An electron in an island with two mirror planes and 12 facets

In nm, the crystal is cut out by z ≥ 0, x ≤ 3, y ≤ 3, z ≤ 3, y + z ≤ 4 and x + y + z ≤ 6, with their images under sign changes of x and y. Bound the lowest eigenvalue λ of the continuum −∇² with hard walls, and the confinement energy 38.1λ/m meV for an effective mass of m = 0.04 electron masses.

Bounds are rounded outwards (lower ones down, upper ones up). Gaps, percentages and energies in meV come from the printed bounds.

facet | copies | corners | area | distance from (0, 0, 3/2) | copies×area/distance
z = 0 | 1 | (−3, −3, 0), (3, −3, 0), (3, 3, 0), (−3, 3, 0) | 36 | 3/2 | 24
x = 3 | 2 | (3, −3, 0), (3, 3, 0), (3, 0, 3) | 9 | 3 | 6
y = 3 | 2 | (−3, 3, 0), (−2, 3, 1), (2, 3, 1), (3, 3, 0) | 5 | 3 | 10/3
z = 3 | 1 | (−2, −1, 3), (2, −1, 3), (3, 0, 3), (2, 1, 3), (−2, 1, 3), (−3, 0, 3) | 10 | 3/2 | 20/3
y + z = 4 | 2 | (−2, 3, 1), (−2, 1, 3), (2, 1, 3), (2, 3, 1) | 8√2 | 5√2/4 | 64/5
x + y + z = 6 | 4 | (3, 3, 0), (2, 3, 1), (2, 1, 3), (3, 0, 3) | 5√3/2 | 3√3/2 | 20/3

The volume is 18 + 18 + 10 + 5 + 40/3 + 15 = 238/3, and a ball of that volume has a lower level (Faber–Krahn), so λ ≥ 1.389. A trial state that is constant on scaled copies of the surface gives λ ≤ π²Σ(area/distance)/(3×volume) ≈ π²×59.467/(3×79.333), at most 2.467.

The section at height z has the area S = 36 − 2z² for 0 ≤ z ≤ 1 and 46 − 12z for 1 ≤ z ≤ 3. By Faber–Krahn in the plane it costs at least V = (2.4048255…)²π/S, so the lowest level of −f″ + Vf is a lower bound. With each slab's least V, integrate −f″ + Vf = 1.75f downwards from f(3) = 0:

down to z | largest S | V ≥ | −f′/f
2.8 | 12.40 | 1.46 | 4.98
2.6 | 14.80 | 1.22 | 2.43
2.4 | 17.20 | 1.05 | 1.54
2.2 | 19.60 | 0.926 | 1.05
2 | 22.00 | 0.825 | 0.708
1.8 | 24.40 | 0.744 | 0.441
1.6 | 26.80 | 0.677 | 0.205
1.4 | 29.20 | 0.622 | −0.023
1.2 | 31.60 | 0.574 | −0.263
1 | 34.00 | 0.534 | −0.540
0.8 | 34.72 | 0.523 | −0.886
0.6 | 35.28 | 0.514 | −1.39
0.4 | 35.68 | 0.509 | −2.29
0.2 | 35.92 | 0.505 | −4.74
0 | 36.00 | 0.504 | −141

With no node, λ ≥ 1.75. Among states even under x → −x and y → −y, Liu's Crouzeix–Raviart bound (9387 faces) puts the first two levels above 1.76 and 3.44. Given the second, Lehmann–Goerisch turns each Ritz upper bound into a lower one, here with polynomials on 73 tetrahedra:

degree | functions | lower | upper | gap/upper | time
2 | 87 | 1.87 | 2.03 | 7.9% | 10 ms
3 | 304 | 1.9550 | 1.9593 | 0.22% | 30 ms
4 | 734 | 1.95708 | 1.95789 | 0.041% | 80 ms
6 | 2525 | 1.95751 | 1.95763 | 0.0061% | 0.4 s

With 1.95751 ≤ λ ≤ 1.95763, the energy is 1864.52 to 1864.65 meV, of which Faber–Krahn proves 71% and the slices 89%. The lowest level that is odd under x → −x lies in [2.8217, 2.8237], by the same method, so it is 823.0 to 825.1 meV higher. The lowest level that is odd under y → −y lies in [3.4166, 3.4194], by the same method, so it is 1389.6 to 1392.5 meV higher.